Lowest level of a decomino with hard, attractive and free walls

· · A B
C · D E
F G H ·
I J · ·

In the union of these 10 unit squares, a particle has the energy ∫|∇ψ|² + ∮αψ², so that ∂ψ/∂n + αψ = 0 on the boundary. Here α = 0 (free, or Neumann) along the top of C; α = −0.5 along the left of CFI, the bottom of IJ and the bottom of H; and α = ∞ (hard, ψ = 0) on every other wall. Bound the lowest eigenvalue λ, in the continuum, and decide its sign. Then bound the probabilities of some well-occupied squares.

Bounds, including those on probabilities, are rounded outwards (lower ones down, upper ones up). Gaps and the probabilities' ranges come from the printed numbers.

Along a straight run of squares, the energy per unit probability is at least the lowest level of an interval with the same length and end coefficients.

direction | runs | length | α at the ends | level ≥
along x | AB, DE | 2 | ∞, ∞ | 2.467
along x | C | 1 | −0.5, ∞ | 1.358
along x | FGH | 3 | −0.5, ∞ | −0.185
along x | IJ | 2 | −0.5, ∞ | 0
along y | ADH | 3 | −0.5, ∞ | −0.185
along y | BE | 2 | ∞, ∞ | 2.467
along y | CFI | 3 | −0.5, 0 | −0.293
along y | GJ | 2 | −0.5, ∞ | 0

No square's two runs are cheaper than F's, so slicing gives λ ≥ −0.478.

From above, try a piecewise bilinear ψ with these corner values:

 ·  ·  0  0  0
 2  0  0  0  0
 4  0  0  0  0
10  5  0  0  ·
18  9  0  ·  ·

Summed over A to J, ∫|∇ψ|² = (0 + 0 + 64 + 0 + 0 + 304 + 100 + 0 + 526 + 334)/6 = 664/3 and ∫ψ² = (0 + 0 + 112 + 0 + 0 + 964 + 100 + 0 + 4228 + 604)/36 = 1502/9. The integral of ψ² is 1436/3 where α = −0.5. So λ ≤ −81/751 ≤ −0.1078.

Hersch's method gives each shared edge its own number p, and adds p∫ψ² over that edge to the energy on one side and −p∫ψ² on the other, which changes nothing in total. Each square then separates into intervals with these Robin coefficients at their ends (α at walls), and λ is at least the lowest square's level. The table gives each interval's two coefficients and its ground state, with rounded constants and coordinates measured within the square, and adds up the exact levels, each rounded down.

square | x ends: ground state | y ends: ground state | level ≥
A | (∞, −0.7): sin(0.921x) | (−1.32, ∞): sinh(1.01(1−y)) | 0.847 − 1.024 = −0.177
B | (0.7, ∞): sin(1.92(1−x)) | (−2.04, ∞): sinh(1.96(1−y)) | 3.687 − 3.845 = −0.158
C | (−0.5, ∞): sin(1.17(1−x)) | (−1.04, 0): cosh(1.23(1−y)) | 1.358 − 1.521 = −0.163
D | (∞, 2.37): sin(2.36x) | (−2.38, 1.32): cosh(2.39(1−y) + 0.62) | 5.563 − 5.720 = −0.157
E | (−2.37, ∞): sinh(2.33(1−x)) | (∞, 2.04): sin(2.30y) | −5.407 + 5.276 = −0.131
F | (−0.5, 1.27): sin(0.328(1−x) + 0.25) | (−0.66, 1.04): sinh(0.522(1−y) + 0.55) | 0.107 − 0.273 = −0.166
G | (−1.27, 1.19): cosh(1.28(1−x) + 1.7) | (−0.46, ∞): sin(1.21(1−y)) | −1.631 + 1.455 = −0.176
H | (−1.19, ∞): sinh(0.769(1−x)) | (−0.5, 2.38): sin(0.648(1−y) + 0.27) | −0.593 + 0.419 = −0.174
I | (−0.5, 0.96): sinh(0.132(1−x) + 0.14) | (−0.5, 0.66): sinh(0.402(1−y) + 0.71) | −0.018 − 0.162 = −0.180
J | (−0.96, ∞): sin(0.345(1−x)) | (−0.5, 0.46): cosh(0.523(1−y) + 1.4) | 0.119 − 0.274 = −0.155

Hence λ ≥ −0.180, set by I. Subdividing tightens this. Each row below uses the optimal p on its grid for the lower bound, and Rayleigh–Ritz with piecewise biquadratic functions for the upper one. The best trial state's kinetic energy is 1.27. Graded parts grow as 1:3:5:… from both ends.

parts per side | numbers p | functions | lower | upper | gap/kinetic energy | time
1 | 11 | 35 | −0.174 | −0.137 | 2.9% | 8 ms
2 equal | 62 | 151 | −0.163 | −0.141 | 1.7% | 20 ms
4 graded | 284 | 623 | −0.1521 | −0.1442 | 0.62% | 40 ms
8 graded | 1208 | 2527 | −0.1478 | −0.1450 | 0.22% | 0.1 s
16 graded | 4976 | 10175 | −0.14620 | −0.14526 | 0.074% | 0.6 s

The attraction pulls λ below zero, which the bilinear trial state is the first to prove.

Add a potential ±v where the ground state has probability P. As a trial state it gives λ(±v) ≤ λ ± vP, so with λ ≤ −0.14526, Hersch's lower bounds on λ(+v) and λ(−v) confine P.

place | v | λ(+v) ≥ | λ(−v) ≥ | proved range of P | best trial state
I | 0.2 | −0.01294 | −0.28464 | 66.1% to 69.7% | 68.0%
F | 0.2 | −0.11289 | −0.18275 | 16.1% to 18.8% | 17.4%
J | 0.5 | −0.10094 | −0.19838 | 8.8% to 10.7% | 9.7%